Two electrons in a harmonic trap with a barrier, in one dimension

Two electrons (ħ = m = 1) move in the continuum on the whole line, in the potential v(x) = 0.25x² + 2 exp(−x²/0.25). They have the softened Coulomb repulsion w(r) = 1/√(r² + 0.25). E is the lowest singlet, and E′ the lowest triplet.

Bounds, including those on orbital energies and Onsager's cost, are rounded outwards (lower ones down, upper ones up). Tabulated gaps come from the printed numbers.

Cutting the line at ±6 with Neumann conditions can only lower E, and v ≥ 9.000 outside. With one or two electrons out there, their repulsion dropped and the rest bounded as below, the energy is at least 0.901 + 9.000 = 9.901 or 2 × 9.000 = 18.000. So a lower bound for |x| < 6 holds on the whole line, up to 9.901.

Inside the cuts, orbitals 1 to 3 have energies of at least 0.901, 1.158, 2.130. Dropping w gives E ≥ 2 × 0.901 = 1.802.

Onsager: w is positive definite, so the two electrons with countercharges 0.7 and 0.7 at −1.25 and 1.25 have energy ≥ 0, self-terms included. In place of their repulsion, v gains 0.7w(|x + 1.25|) + 0.7w(|x − 1.25|), at a cost of ½(2 + 0.7² + 0.7²)w(0) + 0.49w(2.5) ≤ 3.173. The new levels inside the cuts give E ≥ 2 × 2.195 − 3.173 = 1.217, worse than dropping w.

A preliminary trial state gives E ≤ 2.45. Bazley's inequality w ≥ P[P(w + c)⁻¹P]⁻¹P − c holds for any projection P and shift c > 0. If P keeps the orbital products with energy under the cutoff 2.45 + c, all others stay at or above 2.45, and a finite matrix gives the bound. For the orbitals (1,1) alone, ⟨w⟩ ≈ 0.917 would become 1/0.8085 − 0.5 ≈ 0.737 at c = 0.5. The cutoff 2.95 keeps (1,1), (1,2) and (2,2), where 1/(w + 0.5) ≈ [[0.809, 0, −0.233], [0, 0.621, 0], [−0.233, 0, 0.873]]. From unrounded entries and orbital energies, H becomes [[2.643, 0, 0.357], [0, 3.169, 0], [0.357, 0, 3.056]], which gives 2.437. The best trial state's main configurations in the first eight orbitals have these uncertified weights.
orbitals | energy | in that matrix's lowest state | in the best trial state
(1,1) | 2 × 0.901 = 1.802 | 0.7506 | 0.7221
(2,2) | 2 × 1.158 = 2.316 | 0.2494 | 0.2529
(1,3) | 0.901 + 2.130 = 3.031 | left out | 0.0243
(3,3) | 2 × 2.130 = 4.260 | left out | 0.0005
all others | – | under 0.0005 | 0.0002

Rayleigh–Ritz with walls at ±6 gives upper bounds, and gaps are relative to w's effect, 0.641.
c | cutoff | Neumann states | lower | upper | gap | time
0.5 | 2.95 | 3 | 2.437 | 2.484 | 7.3% | 30 ms
2 | 4.45 | 9 | 2.4423 | 2.4436 | 0.20% | 40 ms
5 | 7.45 | 28 | 2.44283 | 2.44307 | 0.037% | 40 ms
10 | 12.45 | 80 | 2.442902 | 2.442942 | 0.0062% | 50 ms
30 | 32.45 | 321 | 2.4429143 | 2.4429171 | 0.00044% | 0.15 s
So 2.4429143 ≤ E ≤ 2.4429171. Even without w, the enclosures of the orbital energies would leave a gap of 1.2×10⁻⁶. The trial state has ⟨w⟩ ≈ 0.478 and largest natural occupations 1.491, 0.506, 0.003, under 0.001.

The same method encloses the other state.
state | bound without w (inside the cuts) | main orbitals and weight | lower | upper | minus E
lowest triplet | 2.059 | (1,2), 99% | 2.4894833 | 2.4894856 | [0.0465662, 0.0465713]

Other repulsions give:
w | E | E′ − E
0.1/√(r² + 0.25) | [1.89158, 1.89159] | [0.21316, 0.21318]
0.25/√(r² + 0.25) | [2.00994, 2.00995] | [0.16126, 0.16129]
0.5/√(r² + 0.25) | [2.17694, 2.17696] | [0.10282, 0.10286]
1.5/√(r² + 0.25) | [2.66681, 2.66682] | [0.02373, 0.02375]